A waveguide of width 3 with three bulges

x | 0 | 6 | 10 | 11 | 13 | 16 | 19 | 25 | 26 | 32 | 34
ceiling | 3 | 6 | 4 | 4 | 2 | 5 | 3 | 6 | 6 | 4 | 3
floor | 0 | 0 | 0 | 0 | 0 | 0 | 0 | 0 | 0 | 0 | 0

Two hard walls run straight between these heights, and level beyond them. Bound the eigenvalues λₙ of −∇² below the continuum.

Bounds are rounded outwards (lower ones down, upper ones up), and all levels with the potential V are rounded down. Gaps and percentages come from the printed numbers.

The continuum's edge is π²/9 = 1.096623. A cross-section of width w costs at least V = π²/w², so the lowest level of −f″ + Vf is a lower bound. Trial states f(x) times the local transverse ground state instead see W = V + (π²(a² + ab + b²)/3 + (a − b)²/4)/w², where a and b are the floor's and ceiling's slopes. So every level of −f″ + Wf is an upper bound (Born–Huang).

x | w | a, b | Ww²
0 to 6 | 3 to 6 | 0, 1/2 | 13π²/12 + 1/16 = 10.75
6 to 10 | 6 to 4 | 0, −1/2 | 13π²/12 + 1/16 = 10.75
10 to 11 | 4 | 0, 0 | π² = 9.870
11 to 13 | 4 to 2 | 0, −1 | 4π²/3 + 1/4 = 13.41
13 to 16 | 2 to 5 | 0, 1 | 4π²/3 + 1/4 = 13.41
16 to 19 | 5 to 3 | 0, −2/3 | 31π²/27 + 1/9 = 11.44
19 to 25 | 3 to 6 | 0, 1/2 | 13π²/12 + 1/16 = 10.75
25 to 26 | 6 | 0, 0 | π² = 9.870
26 to 32 | 6 to 4 | 0, −1/3 | 28π²/27 + 1/36 = 10.26
32 to 34 | 4 to 3 | 0, −1/2 | 13π²/12 + 1/16 = 10.75

At the energy edge − κ², the solution that decays on the left starts with f′/f = κ. By Sturm, a level lies lower exactly if f has a node or ends with f′/f < −κ. In unit steps, integrate with each step's least V at κ = 0.86, and with its largest W at κ = 0.81. The integration carries unrounded values.

to x | w there | least V | f′/f | largest W | f′/f
1 | 7/2 | 0.806 | 0.715 | 1.195 | 0.858
2 | 4 | 0.617 | 0.575 | 0.878 | 0.709
3 | 9/2 | 0.487 | 0.451 | 0.672 | 0.557
4 | 5 | 0.395 | 0.338 | 0.531 | 0.419
5 | 11/2 | 0.326 | 0.229 | 0.430 | 0.287
6 | 6 | 0.274 | 0.116 | 0.356 | 0.154
7 | 11/2 | 0.274 | 0.028 | 0.356 | 0.058
8 | 5 | 0.326 | −0.003 | 0.430 | 0.045
9 | 9/2 | 0.395 | 0.034 | 0.531 | 0.127
10 | 4 | 0.487 | 0.154 | 0.672 | 0.306
11 | 4 | 0.617 | 0.345 | 0.617 | 0.367
12 | 3 | 0.617 | 0.443 | 1.490 | 0.907
13 | 2 | 1.097 | 0.767 | 3.352 | 1.672
14 | 3 | 1.097 | 0.843 | 3.352 | 1.705
15 | 4 | 0.617 | 0.609 | 1.490 | 1.092
16 | 5 | 0.395 | 0.404 | 0.838 | 0.734
17 | 13/3 | 0.395 | 0.315 | 0.609 | 0.527
18 | 11/3 | 0.526 | 0.366 | 0.851 | 0.607
19 | 3 | 0.734 | 0.529 | 1.271 | 0.854
20 | 7/2 | 0.806 | 0.630 | 1.195 | 0.866
21 | 4 | 0.617 | 0.550 | 0.878 | 0.710
22 | 9/2 | 0.487 | 0.442 | 0.672 | 0.558
23 | 5 | 0.395 | 0.334 | 0.531 | 0.419
24 | 11/2 | 0.326 | 0.226 | 0.430 | 0.288
25 | 6 | 0.274 | 0.114 | 0.356 | 0.154
26 | 6 | 0.274 | 0.026 | 0.274 | −0.019
27 | 17/3 | 0.274 | −0.058 | 0.320 | −0.148
28 | 16/3 | 0.307 | −0.115 | 0.361 | −0.271
29 | 5 | 0.347 | −0.141 | 0.411 | −0.414
30 | 14/3 | 0.395 | −0.121 | 0.471 | −0.651
31 | 13/3 | 0.453 | −0.031 | 0.547 | −1.478
32 | 4 | 0.526 | 0.133 | 0.641 | node
33 | 7/2 | 0.617 | 0.331 | 0.878 | –
34 | 3 | 0.806 | 0.561 | 1.195 | –

The first ends above −0.86 with no node, so no level is below 0.3570. The second has a node, so λ₁ ≤ 0.4406. These and finer steps give these levels, where with V only the first is a bound:

step | levels with V | with W
1 | 0.3714, 0.4107, 0.5641, 0.6382, 0.6740, 0.7856, 0.9117, 0.9914 | 0.4342, 0.5215, 0.6803, 0.8391, 0.9176, 1.0528
1/4 | 0.3860, 0.4341, 0.5954, 0.7043, 0.7190, 0.8265, 0.9710, 1.0421 | 0.4144, 0.4865, 0.6458, 0.7872, 0.8589, 0.9374, 1.0659
1/32 | 0.3908, 0.4418, 0.6046, 0.7201, 0.7394, 0.8396, 0.9879, 1.0564 | 0.4092, 0.4776, 0.6364, 0.7734, 0.8398, 0.9127, 1.0504, 1.096536

Cutting off a lead 1.5 widths down with a Robin wall of coefficient κ leaves a tail that costs at least its threshold minus κ². So λₙ is at least the smaller of that and the cut region's n-th level, which finite elements bound by Lehmann–Goerisch. The same functions, with tails that decay at the rate κ, give upper bounds. Binding is the edge minus the upper bound.

n | κ | lower | upper | binding/edge | gap/binding
1 | 0.8316 | 0.404884 | 0.404885 | 63.1% | 0.00014%
2 | 0.794 | 0.465922 | 0.465923 | 57.5% | 0.00016%
3 | 0.6834 | 0.629435 | 0.629436 | 42.6% | 0.00021%
4 | 0.5804 | 0.759631 | 0.759633 | 30.7% | 0.00059%
5 | 0.5391 | 0.805909 | 0.805916 | 26.5% | 0.0024%
6 | 0.4691 | 0.876466 | 0.876468 | 20.1% | 0.00091%
7 | 0.2783 | 1.01910 | 1.01911 | 7.07% | 0.013%
8 | 0.1373 | 1.07773 | 1.07775 | 1.72% | 0.11%

Neumann cuts at x = 0 and 34 leave level 9 at or above 1.299, so exactly eight levels lie below the edge. Of the binding energies of the first eight, in steps of 1/32, V gives 102%, 104%, 105%, 112%, 123%, 117%, 140% and 213%, and W gives 99%, 98%, 99%, 96%, 88%, 84%, 60% and 0.5%.